The octupole polarizability of a harmonic well with a repulsive 1/r² core, in two dimensions

One particle moves in the 2D continuum with H = −½∇² + V and V = 2/r² + r²/2. The positive function ψ = r² exp(−r²/2) solves Hψ = Eψ with E = 3, and so is the ground state. For W = r³ cos 3φ, bound α = 2⟨Wψ|(H − E)⁻¹|Wψ⟩/⟨ψ|ψ⟩ from both sides, using only averages in ψ. Bounds are rounded outwards. Widths are taken from the printed bounds; other table entries, intermediate steps and diagnostics use unrounded values.

As an exception, percentages come from the printed numbers.

The density ψ² has ⟨r⁴⟩ = 12, ⟨r⁶⟩ = 60 and ⟨r⁸⟩ = 360. With u = rψ′/ψ, ⟨u²r⁴⟩ = 168, ⟨u²r⁶⟩ = 1320 and ⟨u²r⁸⟩ = 11520, and by parts ⟨2urᵏ⟩ = −(k + 2)⟨rᵏ⟩. The angular factor Y = cos 3φ has mean square 1/2, and −r²∇²Y = 9Y.

For a trial response Fψ, the energy above E is ½⟨|∇F|²⟩, so Hylleraas's principle reads α ≥ ⟨4FW − |∇F|²⟩. With F = f(r)Y this is (1/2)⟨4fr³ − f′² − 9f²/r²⟩. The best multiple of r³ gives Kirkwood's α ≥ (1/2)×120²/216 = 100/3 ≈ 33.33. Adding r⁵ gives the matrix [216, 1440; 1440, 12240] and source v = (120, 720), so f = 25r³/33 − r⁵/33 and α ≥ (1/2)×(760/11) = 380/11 ≈ 34.545.

From above, take any flow J that carries the induced charge, −∇·(ψ²J) = 2ψ²W. Then ⟨4FW − |∇F|²⟩ = ⟨|J|² − |J − ∇F|²⟩, so α ≤ ⟨|J|²⟩ (Thomson's principle), with no need for a gap. For J = aY r̂ + br∇Y, any a(r) fixes 9b = 2r⁴ + ra′ + (1 + 2u)a, and α ≤ (1/2)⟨a² + 9b²⟩. A purely angular flow gives α ≤ (2/9)⟨r⁸⟩ = 80. For a = cr², the bound is (1/18)[1440 − 2×600c + Bc²], with B = 4×168 − 18×12 = 456. At c = 25/19 it is α ≤ 2060/57 ≈ 36.15. Two terms have B = [456, 2880; 2880, 22320] and the source 5v, so a = 175r²/109 − 5r⁴/109 and α ≤ 11660/327 ≈ 35.658.

With n terms on each side (powers 3, 5, 7, 9, … in f, and one lower in a):
n | ms | α ≥ | α ≤ | width/α
1 | 0.8 | 33.3 | 36.2 | 8.2%
2 | 2 | 34.5 | 35.7 | 3.4%
3 | 4 | 34.96 | 35.51 | 1.6%
4 | 6 | 35.14 | 35.45 | 0.88%
6 | 18 | 35.28 | 35.40 | 0.34%
8 | 33 | 35.328 | 35.383 | 0.16%
12 | 90 | 35.356 | 35.374 | 0.051%

Before rounding, the width is exactly ⟨|J − ∇F|²⟩. Kirkwood's value, 100/3, is 5.7% too low. Read backwards with the last row, Unsöld's α ≤ 2⟨W²⟩/Δ limits the gap Δ from E to this channel's spectrum to at most 1.698.